Weighted clusters for the spin-1/2 Heisenberg model in a field on the J₁–J₂–J₃ triangular lattice, J = (1, 0.6, 0.3), h = 1.5

Spins 1/2 sit on the infinite J₁–J₂–J₃ triangular lattice. Its 2D cell has one site (A), and A(1,0) is A shifted by (1,0) cells. Each cell's nine bonds form three symmetry classes:
class 1, J₁ = 1: A–A(1,0), A–A(0,1), A–A(1,−1) (first neighbours, making a connected net)
class 2, J₂ = 0.6: A–A(1,1), A–A(2,−1), A–A(1,−2) (second neighbours, making separate nets)
class 3, J₃ = 0.3: A–A(2,0), A–A(0,2), A–A(2,−2) (third neighbours, making separate nets)
H = Σ J Sᵢ·Sⱼ − h Σ Sᶻᵢ counts each bond once, with h = 1.5 and ħ = 1. Bound the ground-state energy per site, e.

Bounds are rounded outwards (lower ones down, upper ones up), and a tiny safety margin can shift even round values. Gaps and percentages come from the printed numbers.

Let c₁, c₂, c₃ be the means of ⟨S·S⟩ over each class and m that of ⟨Sᶻ⟩ over the sites. Then e = 3c₁ + 1.8 c₂ + 0.9 c₃ − 1.5 m. Let each bond take the field (5/38)|J| from each end. One bond splits by its total Sᶻ, with levels −0.75, 0.25, 9/76, 29/76 in class 1; −0.45, 0.15, 27/380, 87/380 in class 2; −0.225, 0.075, 27/760, 87/760 in class 3. Term by term, e ≥ −3 × 0.75 − 3 × 0.45 − 3 × 0.225 = −4.2750.

Any state bounds e from above. These repeat a unit along the given cell vectors, perhaps with commuting or disjoint gates on top, so that interval arithmetic can evaluate them on the infinite lattice.
optimized unit | repeated by | e ≤
ten unentangled spins | (4,−2) (1,2) | −0.3259
ten spins with 90 commuting gates exp(−iθSᶻSᶻ), one a bond, in local axes | (4,−2) (1,2) | −0.4615
one 15-site cluster | (3,0) (2,−5) | −0.4738
one 12-site cluster joined by three 4-site gates | (4,−4) (1,2) | −0.4828

For Anderson's cluster bound, spread one cell's total couplings, 3 for c₁, 1.8 for c₂, 0.9 for c₃ and −1.5 for m, over the matching terms in a cluster, to make an operator W. Averaged over its symmetry copies, ⟨W⟩ = e in the ground state, so e ≥ λ for its lowest eigenvalue λ. The weights can be tuned, and other terms added with weights that cancel over equivalent places, since neither changes that average. These are six of 50 clusters tried with tuned weights, each the best trade-off of bound and simplicity in its size range, except V, picked as a weaker contrast:
I, A with four of its 18 neighbours: A, A(−1,0), A(0,−1), A(−1,1), A(1,0)
II, A with six of its 18 neighbours: A, A(1,0), A(−1,0), A(0,1), A(0,−1), A(1,−1), A(−1,1)
III, a 5-site simplex with four of its 28 neighbours: A, A(1,0), A(−1,0), A(0,−1), A(1,−1), A(0,1), A(−1,1), A(0,−2), A(2,−2)
IV, a 6-site simplex with six of its 30 neighbours: A, A(1,0), A(−1,0), A(0,−1), A(1,−1), A(1,−2), A(0,1), A(−1,1), A(−1,−1), A(0,−2), A(2,−1), A(2,−2)
V, a 6-site simplex with six of its 31 neighbours: A, A(0,1), A(2,0), A(1,1), A(1,−1), A(2,−1), A(0,−1), A(−1,1), A(0,2), A(2,1), A(3,−1), A(2,−2)
VI, a tetrahedron with ten of its 26 neighbours: A, A(1,0), A(0,1), A(1,1), A(2,−1), A(−1,2), A(2,0), A(1,−1), A(−1,1), A(0,2), A(−1,0), A(0,−1), A(2,1), A(1,2)

The table has certified lower bounds on e, with the number of free weights in brackets. The gap is from a row's best bound to the best trial state's energy, relative to that energy's magnitude, 0.4828.
cluster | sites | bonds by class | equal weights | tuned weights | added pair terms | added three-site terms | gap | seconds
I | 5 | 6+3+1 | −1.2751 | −1.0608 (7) | −1.0585 (15) | −1.0179 (26) | 111% | 0.1
II | 7 | 12+6+3 | −0.8223 | −0.7251 (2) | −0.7251 (4) | −0.7248 (8) | 50% | 0.7
III | 9 | 14+10+6 | −0.8256 | −0.7001 (18) | −0.6975 (48) | −0.6844 (174) | 42% | 5
IV | 12 | 24+15+12 | −0.7453 | −0.6289 (10) | −0.6280 (28) | −0.6109 (135) | 27% | 22
V | 12 | 18+12+15 | −0.9143 | −0.8289 (4) | −0.8287 (10) | −0.8170 (32) | 69% | 7
VI | 14 | 29+19+16 | −0.7171 | −0.6043 (21) | −0.6031 (65) | not run | 25% | 28
On VI, tuned weights close 48% of the gap from −0.7171 and added pair terms 0.51%. The 9 sites of III beat the 12 of V by 0.1326.

Number the sites of II from 1 to 7. Each row's terms share its weight evenly.
for | terms | equal weight | mean in a ground state of that W | tuned weight
c₁ | 1–2, 1–3, 1–4, 1–5, 1–6, 1–7 | 1.5 | 0.000 | 1.2
c₁ | 2–4, 2–6, 3–5, 3–7, 4–7, 5–6 | 1.5 | 0.134 | 1.8
c₂ | 2–5, 2–7, 3–4, 3–6, 4–6, 5–7 | 1.8 | −0.208 | 1.8
c₃ | 2–3, 4–5, 6–7 | 0.9 | −0.602 | 0.9
m | 1 | −3/14 | 0.500 | −0.1
m | 2, 3, 4, 5, 6, 7 | −9/7 | 0.000 | −1.4
Equal weights let m be 0.000 on site 2 but 0.500 on the equivalent site 1. Tuning gives these two terms the weights −0.23 and −0.10, and both means become 0.071 in a mixture of the tuned W's lowest states. For total Sᶻ = −3/2, −1/2, 1/2, 3/2, 5/2, W's lowest levels are 0.0083, −0.6250, −0.7250, −0.5583, −0.0917, and no other sector goes below the least of them. With these rounded weights, interval Cholesky factorization proves W ≥ −0.7251, so e ≥ −0.7251.

The best lower bound is the table's entry for VI with added pair terms, whose certificate isn't printed. So −0.6031 ≤ e ≤ −0.4828, which is 0.1569 to 0.2772 below the unentangled state's −0.3259.
uncertified mean | optimum of cluster VI | best trial state | difference × coefficient in e
c₁ | −0.0699 | −0.1085 | −0.1158
c₂ | −0.1557 | −0.0156 | 0.2522
c₃ | 0.0162 | −0.0047 | −0.0188
m | 0.0852 | 0.0833 | 0.0029
The last column adds up to 0.1205, which differs from cluster VI's gap of 0.1203 owing to rounding.

Retuning cluster IV, without added terms, at other values of h gives these bounds, beside its uncertified means:
h | e ≥ | c₁ | c₂ | c₃ | m
0 | −0.5638 | −0.07 | −0.19 | −0.02 | 0.00
0.5 | −0.5714 | −0.06 | −0.19 | −0.02 | 0.03
1 | −0.5941 | −0.07 | −0.19 | 0.01 | 0.06
2 | −0.6766 | −0.06 | −0.18 | 0.03 | 0.11
2.5 | −0.7370 | −0.04 | −0.17 | 0.04 | 0.14
3.5 | −0.9103 | −0.01 | −0.12 | 0.07 | 0.21
Used as a trial state at another h, the original ground state has energy e + (−m)(h − 1.5), which can't be below that row's bound. Since e ≤ −0.4828, h = 3.5 gives m ≤ (−0.9103 + 0.4828)/(−2) ≤ 0.214 and h = 0 gives m ≥ (−0.5638 + 0.4828)/1.5 ≥ −0.054.